Ising model on the fcc lattice, with J₁, J₃, W and h

The infinite fcc lattice consists of the integer points (x, y, z) with x + y + z even, with metric R² = x² + y² + z². Each site has a spin σ = ±1, and H = Σ J σᵢσⱼ + Σ W σᵢσⱼσₖ − Σ h σᵢ, counting each pair once, with couplings labelled by symmetry class. W acts on every image of the equilateral triangle (0,0,0), (1,1,0), (1,0,1) (8 per site).

class | R² | example | pairs per site
1 | 2 | (0,0,0) to (1,1,0) | 6
3 | 6 | (0,0,0) to (2,1,1) | 12

Bound the ground-state energy per site, E₀, for (J₁, J₃, W, h) = (10, 10, 5, 41), (4, −1, 1, 4), (3, −1, 1, 16), (5, 1, 2, 5) and (−4, 2, 1, 26).

With spatial averages M = ⟨σ⟩, C = ⟨σᵢσⱼ⟩ and T = ⟨σᵢσⱼσₖ⟩, the energy per site is E = 6J₁C₁ + 12J₃C₃ + 8WT − hM. An inequality that holds in every state of a small cluster can be averaged over all the cluster's symmetry images. That makes it a linear constraint on these moments in any configuration, periodic or not. Below, a, b, c, … are the values on a cluster's sites, in order, and brackets give the classes of their pairs. Each step adds a constraint that the last optimum violates, and minimizes E again. The steps were picked from a wider search, with the final certificate known.

For (10, 10, 5, 41), E = −41M + 60C₁ + 120C₃ + 40T. Term by term, E ≥ −261 at the moments (M, C₁, C₃, T) = (1, −1, −1, −1).
On the pair a (0,0,0), b (2,1,1) [in class 3], L₁ = ⟨(1−a)(1−b)⟩ = 1 − 2M + C₃ ≥ 0. It was −2 at the last optimum; now linear programming gives E ≥ −220 at (0, −1, −1, −1).
On the equilateral triangle a (1,2,−1), b (0,0,0), c (2,1,1) [all pairs in class 3], ⟨(a+b+c)²⟩ = 3 + 6C₃ ≥ 1, as the sum is odd, so L₂ = 1 + 3C₃ ≥ 0. It was −2; now E ≥ −461/3 at (1/3, −1, −1/3, −1).
On (0,0,0), (1,1,0), (1,0,1) [all pairs in class 1], (a+b+c)² ≥ 1 gives L₃ = 1 + 3C₁ ≥ 0. It was −2; now E ≥ −341/3 at (1/3, −1/3, −1/3, −1).
On the regular tetrahedron a (0,0,0), b (1,1,0), c (1,0,1), d (0,1,1), add these lines, whose means follow the arrows:
  a + b + c + d → 4M
  2(ab + ac + ad + bc + bd + cd) → 12C₁
  3(abc + abd + acd + bcd) → 12T
Over 2⁴ states the least sum is −4, so L₄ = 1 + M + 3C₁ + 3T ≥ 0. It was −8/3; now E ≥ −703/9 at (1/3, −1/3, −1/3, −1/9).
On the tetrahedron a (0,−1,−1), b (2,0,0), c (1,1,0), d (1,0,1), add:
  −(b + c + d) − 2a → −5M
  bc + bd + cd → 3C₁
  2(ab + ac + ad) → 6C₃
  bcd → T
Over 2⁴ states the least sum is −3, so L₅ = 3 − 5M + 3C₁ + 6C₃ + T ≥ 0. It was −16/9; now E ≥ −181/3 at (1/3, 5/9, −1/3, −1).
On the rhombus a (0,0,0), b (1,1,0), c (−1,0,1), d (0,1,1), add:
  bc → C₃
  abd + acd → 2T
Over 2⁴ states the least sum is −1, so L₆ = 1 + C₃ + 2T ≥ 0. It was −4/3; now E ≥ −541/9 at (1/9, −1/27, −1/3, −1/3).
The certificate is E + 541/9 = (353/18)L₂ + (59/6)L₄ + (61/6)L₅ + (1/6)L₆, in which no term is negative. From above, a search of periodic cells suggests σ = −1 only at (0,0,0), (0,2,0), (1,0,1), (1,2,1), with periods (2,0,0), (1,3,0), (1,0,3) (9-site cell). Per cell 28 of 54 and 72 of 108 pairs are antiparallel, which matches the optimum, so E₀ = −541/9.
Relative to the ordering energy (a uniformly random configuration’s energy minus this one’s), 541/9, the gap went 334%, 266%, 156%, 89%, 30%, 0.37%, 0, and dropping one constraint reopens it to 65% (L₂), 17% (L₄), 30% (L₅) or 0.37% (L₆). The simpler choice of σ = −1 only where y ≡ 0 mod 2 (2-site cell, L1₀ order) has moments (0, −1/3, −1/3, 0), so the certificate's nonzero term is L₆ = 2/3, and it lies (1/6)·(2/3) = 1/9 above the lower bound.

For (4, −1, 1, 4), E = −4M + 24C₁ − 12C₃ + 8T. With L₁ to L₆, E ≥ −80/3 at (1, −1/3, 1, −1/3).
On (0,0,0), (1,1,0) [in class 1], L₇ = ⟨(1−a)(1−b)⟩ = 1 − 2M + C₁ ≥ 0. It was −4/3; now E ≥ −200/9 at (1/3, −1/3, 1, −1/9).
On (2,0,0), (1,1,0), (0,−1,1) [ab in class 1; ac, bc in 3], (a+b−c)² ≥ 1 gives L₈ = 1 + C₁ − 2C₃ ≥ 0. It was −4/3; now E ≥ −128/9 at (1/3, −1/3, 1/3, −1/9).
On the regular tetrahedron a (0,0,0), b (1,1,0), c (1,0,1), d (0,1,1) [all pairs in class 1], ⟨(a+b+c+d−1)²⟩ = 5 − 8M + 12C₁ ≥ 1, so L₉ = 1 − 2M + 3C₁ ≥ 0. It was −2/3; now E ≥ −12 at (1/2, 0, 1/2, −1/2).
The certificate is E + 12 = (8/3)L₄ + 6L₈ + (10/3)L₉. Take σ = −1 only where 2x + z ≡ 0, 1 mod 4 (4-site cell, chalcopyrite-like order). Per cell 16 of 24 and 16 of 48 pairs are antiparallel, and the moments are (0, −1/3, 1/3, 0), so E₀ = −12.
Relative to the ordering energy, 12, the gap went 122%, 85%, 19%, 0, and dropping one constraint reopens it to 44% (L₄), 67% (L₈) or 19% (L₉). The simpler choice of σ = −1 only where y ≡ 0 mod 2 (2-site cell, L1₀ order) has moments (0, −1/3, −1/3, 0), so the certificate's nonzero term is L₈ = 4/3, and it lies 6·(4/3) = 8 above the lower bound.

For (3, −1, 1, 16), E = −16M + 18C₁ − 12C₃ + 8T. With L₁ to L₉, E ≥ −214/11 at (7/11, 3/11, 7/11, −9/11).
On the tetrahedron a (0,−1,−1), b (2,0,0), c (1,1,0), d (1,0,1) [bc, bd, cd in 1; ab, ac, ad in 3], ⟨(b+c+d−a−1)²⟩ = 5 − 4M + 6C₁ − 6C₃ ≥ 1, so L₁₀ = 2 − 2M + 3C₁ − 3C₃ ≥ 0. It was −4/11; now E ≥ −18 at (1, 1, 1, −1).
On (0,0,0), (1,1,0), (1,0,1), add:
  −(a + b + c) → −3M
  −(ab + ac + bc) → −3C₁
  3abc → 3T
Over 2³ states the least sum is −3, so L₁₁ = 1 − M − C₁ + T ≥ 0. It was −2; now E ≥ −16 at (1/2, 0, 1/3, −1/2).
The certificate is E + 16 = (7/6)L₄ + (7/3)L₉ + 4L₁₀ + (9/2)L₁₁. Take σ = −1 only where 2x + z ≡ 0 mod 4 (4-site cell, D0₂₂ order). Per cell 12 of 24 and 16 of 48 pairs are antiparallel, which matches the optimum, so E₀ = −16.
Relative to the ordering energy, 16, the gap went 22%, 13%, 0, and dropping one constraint reopens it to 5.8% (L₄), 13% (L₁₀) or 13% (L₁₁). Dropping just L₉ costs nothing. For general couplings the multipliers are (12J₁ + 40W − 3h)/24 on L₄, (12J₁ + 48J₃ − 8W + 3h)/12 on L₉, −4J₃ on L₁₀ and (24W + 3h − 12J₁)/8 on L₁₁. Varying W alone, the proof holds for 3/10 ≤ W ≤ 9/2.

For (5, 1, 2, 5), E = −5M + 30C₁ + 12C₃ + 16T. With L₁ to L₁₁, E ≥ −14 at (0, −1/3, −1/3, 0).
The certificate is E + 14 = (1/8)L₂ + (27/8)L₃ + (75/16)L₄ + (31/16)L₅. Take σ = −1 only where y ≡ 0 mod 2 (2-site cell, L1₀ order). Per cell 8 of 12 and 16 of 24 pairs are antiparallel, which matches the optimum, so E₀ = −14.
Relative to the ordering energy, 14, dropping one constraint reopens the gap to 1.8% (L₂), 36% (L₄) or 2.4% (L₅). Dropping just L₃ costs nothing. As M = (3/8)L₂ + (1/8)L₃ + (1/16)L₄ − (3/16)L₅, any configuration within ε of E₀ has −(3/31)ε ≤ M ≤ 3ε.

For (−4, 2, 1, 26), E = −26M − 24C₁ + 24C₃ + 8T. With L₁ to L₁₁, E ≥ −38 at (1/3, 1, −1/3, 1/3).
On (0,0,0), (1,1,0), (−1,0,1) [ab, ac in 1; bc in 3], (b+c−a)² ≥ 1 gives L₁₂ = 1 − 2C₁ + C₃ ≥ 0. It was −4/3; now E ≥ −82/3 at (1/3, 1/3, −1/3, −1/3).
On the centred triangle a (0,1,−1), b (−1,−1,0), c (0,0,0), d (1,0,1) [ac, bc, cd in 1; ab, ad, bd in 3], ⟨(a+b−c+d−1)²⟩ = 5 − 4M − 6C₁ + 6C₃ ≥ 1, so L₁₃ = 2 − 2M − 3C₁ + 3C₃ ≥ 0. It was −2/3; now E ≥ −116/5 at (2/5, 1/5, −1/5, −2/5).
On the sites of L₆, add:
  −(b + c) → −2M
  −(ab + ac + bd + cd) → −4C₁
  2bc → 2C₃
  abd + acd → 2T
Over 2⁴ states the least sum is −2, so L₁₄ = 1 − M − 2C₁ + C₃ + T ≥ 0. It was −2/5; now E ≥ −382/19 at (7/19, 3/19, −5/19, −1/19).
On a cluster of 10 sites, optimized weights (not listed), checked on all 2¹⁰ states, give L₁₅ = 31 − 47M − 27C₁ + 40C₃ + 11T ≥ 0. It was −32/19; now E ≥ −454/23 at (11/23, 7/23, −1/23, 3/23).
The certificate is E + 454/23 = (64/23)L₁ + (53/23)L₁₃ + (129/23)L₁₄ + (5/23)L₁₅. Take σ = −1 only at (0,0,0), (−1,1,0), (2,2,0), (−1,0,1), (2,0,2), (1,0,3), with periods (3,3,0), (3,0,3), (0,3,3) (27-site cell). Per cell 48 of 162 and 144 of 324 pairs are antiparallel, and the moments are (5/9, 11/27, 1/9, 7/27), so −454/23 ≤ E₀ ≤ −526/27. The gap, (5/23)·(32/27) = 160/621, comes from L₁₅ = 32/27. The search did not close it.
Relative to the ordering energy, 526/27, the gap went 95%, 40%, 19%, 3.2%, 1.3%, and dropping one constraint widens it to 3.8% (L₁), 6.9% (L₁₃), 11% (L₁₄) or 3.2% (L₁₅). The simpler choice of σ = +1 everywhere has moments (1, 1, 1, 1), so the certificate's nonzero term is L₁₅ = 8, and it lies (5/23)·8 = 40/23 above the lower bound.

The searches whose results were kept took 2 s.